Ground-state phase diagram of the Ising model on the maple-leaf lattice

The infinite maple-leaf lattice consists of the integer points (x, y) with x + 3y not divisible by 7, with metric R² = x² + xy + y². Each site has a spin σ = ±1, and H = Σ J σᵢσⱼ + Σ Y σᵢσⱼσₖσₗ, counting each pair once, with couplings labelled by symmetry class. Y acts on every image of the rhombus (1,0), (2,0), (0,1), (1,1) (1 per site).

class | R² | example | pairs per site
1 | 1 | (1,0) to (2,0) | 1
1′ | 1 | (1,0) to (0,1) | 1
1″ | 1 | (0,1) to (1,1) | 1/2

Bound the ground-state energy per site, E₀, for all real J₁, J₁′, J₁″ and Y.

With spatial averages C = ⟨σᵢσⱼ⟩ and U = ⟨σᵢσⱼσₖσₗ⟩, the energy per site is E = J₁C₁ + J₁′C₁′ + (1/2)J₁″C₁″ + YU. An inequality that holds in every state of a small cluster can be averaged over all the cluster's symmetry images. That makes it a linear constraint on these moments in any configuration, periodic or not. Below, a, b, c, … are the values on a cluster's sites, in order, and brackets give the classes of their pairs.

On the equilateral triangle a (1,0), b (0,1), c (1,1) [ac in class 1; ab in 1′; bc in 1″], ⟨(b+c−a)²⟩ = 3 − 2C₁ − 2C₁′ + 2C₁″ ≥ 1, as the sum is odd, so L₁ = 1 − C₁ − C₁′ + C₁″ ≥ 0.
On the sites of L₁, (a+b−c)² ≥ 1 gives L₂ = 1 − C₁ + C₁′ − C₁″ ≥ 0.
On the sites of L₁, (a−b+c)² ≥ 1 gives L₃ = 1 + C₁ − C₁′ − C₁″ ≥ 0.
On the sites of L₁, (a+b+c)² ≥ 1 gives L₄ = 1 + C₁ + C₁′ + C₁″ ≥ 0.
On the equilateral triangle a (1,0), b (2,0), c (1,1) [all pairs in class 1], (a+b+c)² ≥ 1 gives L₅ = 1 + 3C₁ ≥ 0.
On the rhombus a (1,0), b (2,0), c (0,1), d (1,1), add these lines, whose means follow the arrows:
  −bd → −C₁
  −ac → −C₁′
  abcd → U
Over 2⁴ states the least sum is −1, so L₆ = 1 − C₁ − C₁′ + U ≥ 0.
On the sites of L₆, add:
  −ab → −C₁
  −cd → −C₁″
  abcd → U
Over 2⁴ states the least sum is −1, so L₇ = 1 − C₁ − C₁″ + U ≥ 0.
On the sites of L₆, add:
  −ab → −C₁
  cd → C₁″
  −abcd → −U
Over 2⁴ states the least sum is −1, so L₈ = 1 − C₁ + C₁″ − U ≥ 0.
On the sites of L₆, add:
  −bd → −C₁
  ac → C₁′
  −abcd → −U
Over 2⁴ states the least sum is −1, so L₉ = 1 − C₁ + C₁′ − U ≥ 0.
On the sites of L₆, add:
  bd → C₁
  −ac → −C₁′
  −abcd → −U
Over 2⁴ states the least sum is −1, so L₁₀ = 1 + C₁ − C₁′ − U ≥ 0.
On the sites of L₆, add:
  ab → C₁
  −cd → −C₁″
  −abcd → −U
Over 2⁴ states the least sum is −1, so L₁₁ = 1 + C₁ − C₁″ − U ≥ 0.
On the sites of L₆, add:
  ab → C₁
  cd → C₁″
  abcd → U
Over 2⁴ states the least sum is −1, so L₁₂ = 1 + C₁ + C₁″ + U ≥ 0.
On the sites of L₆, add:
  bd → C₁
  ac → C₁′
  abcd → U
Over 2⁴ states the least sum is −1, so L₁₃ = 1 + C₁ + C₁′ + U ≥ 0.

These enclose a polytope with 10 vertices. As E is linear, its least value at a vertex bounds E₀ from below.

vertex | k with Lₖ = 0 | C₁ | C₁′ | C₁″ | U | E
I | 1, 2, 3, 6, 7, 8, 9, 10, 11 | 1 | 1 | 1 | 1 | (2J₁ + 2J₁′ + J₁″ + 2Y)/2
II | 1, 2, 4, 6, 7, 8, 9, 12, 13 | 1 | −1 | −1 | −1 | (2J₁ − 2J₁′ − J₁″ − 2Y)/2
III | 1, 4, 5, 8, 10, 12 | −1/3 | 1/3 | −1 | 1/3 | (2J₁′ + 2Y − 2J₁ − 3J₁″)/6
IV | 2, 3, 5, 7, 11, 13 | −1/3 | −1/3 | 1 | −1/3 | (3J₁″ − 2J₁ − 2J₁′ − 2Y)/6
V | 1, 3, 5, 6, 10, 12 | −1/3 | 1 | −1/3 | −1/3 | (6J₁′ − 2J₁ − J₁″ − 2Y)/6
VI | 3, 5, 10, 11 | −1/3 | 1/3 | 1/3 | 1/3 | (2J₁′ + J₁″ + 2Y − 2J₁)/6
VII | 3, 5, 6, 7, 12, 13 | −1/3 | 1/3 | 1/3 | −1 | (2J₁′ + J₁″ − 2J₁ − 6Y)/6
VIII | 4, 5, 8, 9, 10, 11 | −1/3 | −1/3 | −1/3 | 1 | (6Y − 2J₁ − 2J₁′ − J₁″)/6
IX | 4, 5, 12, 13 | −1/3 | −1/3 | −1/3 | −1/3 | (−2J₁ − 2J₁′ − J₁″ − 2Y)/6
X | 2, 4, 5, 9, 11, 13 | −1/3 | −1 | 1/3 | 1/3 | (J₁″ + 2Y − 2J₁ − 6J₁′)/6

Periodic structures realize these:
I: σ = +1 everywhere.
II: σ = −1 only where 2x − y ≡ 3, 5, 6 mod 7 (6-site cell).
III: σ = −1 only where 2x − y ≡ 2, 3, 6 mod 7 (6-site cell).
IV: σ = −1 only where 2x − y ≡ 1, 6 mod 7 (6-site cell).
V: σ = −1 only where 2x − y ≡ 1, 2, 3, 11, 12, 13 mod 14 (12-site cell).
VI: σ = −1 only where 2x − y ≡ 1, 3, 4, 6, 9, 12 mod 14 (12-site cell).
VII: σ = −1 only where 2x − y ≡ 1, 6, 9, 10, 11, 12 mod 14 (12-site cell).
VIII: σ = −1 only where y ≡ 0 mod 2 (12-site cell).
IX: σ = −1 only where 2x − y ≡ 1, 4, 5, 9, 10, 13 mod 14 (12-site cell).
X: σ = −1 only where 2x − y ≡ 1, 2, 5, 6, 10, 11 mod 14 (12-site cell).

As all 10 are realized, the bound is always exact. A realized vertex is a ground state wherever no adjacent vertex (in brackets) is lower, for example:
VIII: 2J₁ + 2J₁′ + J₁″ ≥ 0 (I), 4J₁ ≥ 2J₁′ + J₁″ + 6Y (II), 2J₁′ ≥ J₁″ + 2Y (III), 2J₁′ + J₁″ ≥ 2Y (VI), J₁″ ≥ 2J₁′ + 2Y (X).
IX: 4J₁ ≥ 2J₁′ + J₁″ + 2Y (II), 2J₁′ + 2Y ≥ J₁″ (III), 2J₁′ + J₁″ ≥ 2Y (VII), J₁″ + 2Y ≥ 2J₁′ (X).
X: 4J₁ + 6J₁′ + J₁″ + 2Y ≥ 0 (I), 2J₁ ≥ J₁″ + 2Y (II), 2J₁′ + J₁″ ≥ 2Y (IV), 2J₁′ + 2Y ≥ J₁″ (VIII), 2J₁′ ≥ J₁″ + 2Y (IX).

The last table starts from the box in which each moment has its own range, and admits the Lₖ by cluster size. It counts the region's vertices and those that a structure realizes. The searches whose results were kept took 0.5 s.

inequalities | vertices | realized | relative volume
none | 16 | 2 | 10.1
up to 3 sites | 12 | 2 | 2.50
up to 4 sites | 10 | 10 | 1.00